Temple's inequality for a cosh-type well on the line

(a) A particle on the line has H = −d²/dx² + V with V = (1/4) cosh²x − 2 sech⁴x (ħ²/2m = 1). E₀ is its lowest energy. Enclose E₀ from the mean and variance of H in simple states, with a proved bound on the next level.
(b) As in (a), with V = cosh²x − 2 sech⁴x.
(c) As in (a), with V = 9 cosh²x − 2 sech⁴x.

Bounds are rounded outwards (lower ones down, upper ones up), and energy variances are rounded up. Gaps and percentages come from the rounded numbers as printed.

(a) The ground state has no node, so work among even states. Put y = sech²x ∈ (0, 1], so that y′ = −2y tanh x, tanh²x = 1 − y and V = 1/(4y) − 2y².

Let E₁ be the next level in this sector. The Pöschl–Teller potential V₀ = −12y has levels eₙ = −(3 − 2n)² for n < 3/2, and a continuum from 0. Since
  y(V − V₀ − 17/5) = 1/4 − 17y/5 + 12y² − 2y³ = (y − 3/20)²(443/40 − 2y) + (13/40)(y − 1/20)² ≥ 0
min–max gives E₁ ≥ −1 + 17/5 = 12/5.

If E₁ ≥ ρ, then (H − E₀)(H − ρ) ≥ 0, so a state of mean energy η < ρ and variance σ² gives Temple's bounds η − σ²/(ρ − η) ≤ E₀ ≤ η. Take ρ = 12/5.

For ψ = (1 − y/3)φ with φ = (sech x)^(5/2), Hψ = (1/(4y) − 19/3 + 31y/2 − 41y²/4 + 2y³/3)φ. Averaging over the normalized φ², ⟨yⁿ⁺¹⟩/⟨yⁿ⟩ = (2n + 5)/(2(n + 3)), so ⟨1/y²⟩ = 8/3, ⟨1/y⟩ = 4/3, ⟨y⟩ = 5/6, ⟨y²⟩ = 35/48, ⟨y³⟩ = 21/32, ⟨y⁴⟩ = 77/128, ⟨y⁵⟩ = 143/256 and ⟨y⁶⟩ = 2145/4096. Then
  ‖ψ‖² = ⟨1 − 2y/3 + y²/9⟩ = 1 − 5/9 + 35/432 = 227/432
  (ψ, Hψ) = ⟨1/(4y) − 77/12 + 317y/18 − 185y²/12 + 49y³/12 − 2y⁴/9⟩ = 1/3 − 77/12 + 1585/108 − 6475/576 + 343/128 − 77/576 = −355/3456
  ‖Hψ‖² = ⟨1/(16y²) − 19/(6y) + 1723/36 − 4835y/24 + 4445y²/12 − 11743y³/36 + 6035y⁴/48 − 41y⁵/3 + 4y⁶/9⟩ = 1/6 − 38/9 + 1723/36 − 24175/144 + 155575/576 − 82201/384 + 464695/6144 − 5863/768 + 715/3072 = 3439/18432
so η = (−355/3456)/(227/432) = −355/1816 and σ² = (3439/18432)/(227/432) − (355/1816)² < 0.317. Thus E₀ ≥ −355/1816 − 0.317/(12/5 + 355/1816) > −0.318.

So −0.318 ≤ E₀ ≤ −0.195, a gap of 8.1% of the zero-point energy (1.51). Numerically (uncertified) E₀ ≈ −0.2448. On the same scale the lower bound misses it by 4.8%, and the upper by 3.3%. Weinstein's η − σ, which is first order in σ, gives only E₀ ≥ −0.759 for this state.

(b) Put y = sech²x ∈ (0, 1], so that y′ = −2y tanh x, tanh²x = 1 − y and V = 1/y − 2y².

The Pöschl–Teller potential V₀ = −12y has levels eₙ = −(3 − 2n)² for n < 3/2, and a continuum from 0. Since
  y(V − V₀ − 20/3) = 1 − 20y/3 + 12y² − 2y³ = (y − 1/3)²(23/3 − 2y) + 3(y − 2/9)² ≥ 0
min–max gives E₁ ≥ −1 + 20/3 = 17/3.

Take ρ = 17/3.

For ψ = φ = (sech x)^(5/2), (H + 25/4)ψ = (1/y + 35y/4 − 2y²)φ. Averaging over the normalized φ², ⟨yⁿ⁺¹⟩/⟨yⁿ⟩ = (2n + 5)/(2(n + 3)), so ⟨1/y²⟩ = 8/3, ⟨1/y⟩ = 4/3, ⟨y⟩ = 5/6, ⟨y²⟩ = 35/48, ⟨y³⟩ = 21/32 and ⟨y⁴⟩ = 77/128. Then
  (ψ, (H + 25/4)ψ) = ⟨1/y + 35y/4 − 2y²⟩ = 4/3 + 175/24 − 35/24 = 43/6
  ‖(H + 25/4)ψ‖² = ⟨1/y² + 35/2 − 4y + 1225y²/16 − 35y³ + 4y⁴⟩ = 8/3 + 35/2 − 10/3 + 42875/768 − 735/32 + 77/32 = 13337/256
so η = −25/4 + 43/6 = 11/12 and σ² = 13337/256 − (43/6)² = 1697/2304. Thus E₀ ≥ 11/12 − (1697/2304)/(17/3 − 11/12) = 8335/10944 > 0.761.

So 0.761 ≤ E₀ ≤ 0.917, a gap of 8.3% of the zero-point energy (1.87). Numerically (uncertified) E₀ ≈ 0.8702. On the same scale the lower bound misses it by 5.8%, and the upper by 2.5%. Weinstein's η − σ, which is first order in σ, gives only E₀ ≥ 0.058 for this state.

(c) Put y = sech²x ∈ (0, 1], so that y′ = −2y tanh x, tanh²x = 1 − y and V = 9/y − 2y².

The Pöschl–Teller potential V₀ = −30y has levels eₙ = −(5 − 2n)² for n < 5/2, and a continuum from 0. Since
  y(V − V₀ − 193/6) = 9 − 193y/6 + 30y² − 2y³ = (y − 1/2)²(47/6 − 2y) + (121/6)(y − 13/22)² ≥ 0
min–max gives E₁ ≥ −9 + 193/6 = 139/6.

Take ρ = 139/6.

For ψ = φ = (sech x)^(9/2), (H + 81/4)ψ = (9/y + 99y/4 − 2y²)φ. Averaging over the normalized φ², ⟨yⁿ⁺¹⟩/⟨yⁿ⟩ = (2n + 9)/(2(n + 5)), so ⟨1/y²⟩ = 48/35, ⟨1/y⟩ = 8/7, ⟨y⟩ = 9/10, ⟨y²⟩ = 33/40, ⟨y³⟩ = 429/560 and ⟨y⁴⟩ = 1287/1792. Then
  (ψ, (H + 81/4)ψ) = ⟨9/y + 99y/4 − 2y²⟩ = 72/7 + 891/40 − 33/20 = 1731/56
  ‖(H + 81/4)ψ‖² = ⟨81/y² + 891/2 − 36y + 9801y²/16 − 99y³ + 4y⁴⟩ = 3888/35 + 891/2 − 162/5 + 323433/640 − 42471/560 + 1287/448 = 857097/896
so η = −81/4 + 1731/56 = 597/56 and σ² = 857097/896 − (1731/56)² = 6957/6272. Thus E₀ ≥ 597/56 − (6957/6272)/(139/6 − 597/56) > 10.572.

So 10.572 ≤ E₀ ≤ 10.661, a gap of 2.5% of the zero-point energy (3.62). Numerically (uncertified) E₀ ≈ 10.6218. On the same scale the lower bound misses it by 1.4%, and the upper by 1.1%. Weinstein's η − σ, which is first order in σ, gives only E₀ ≥ 9.607 for this state.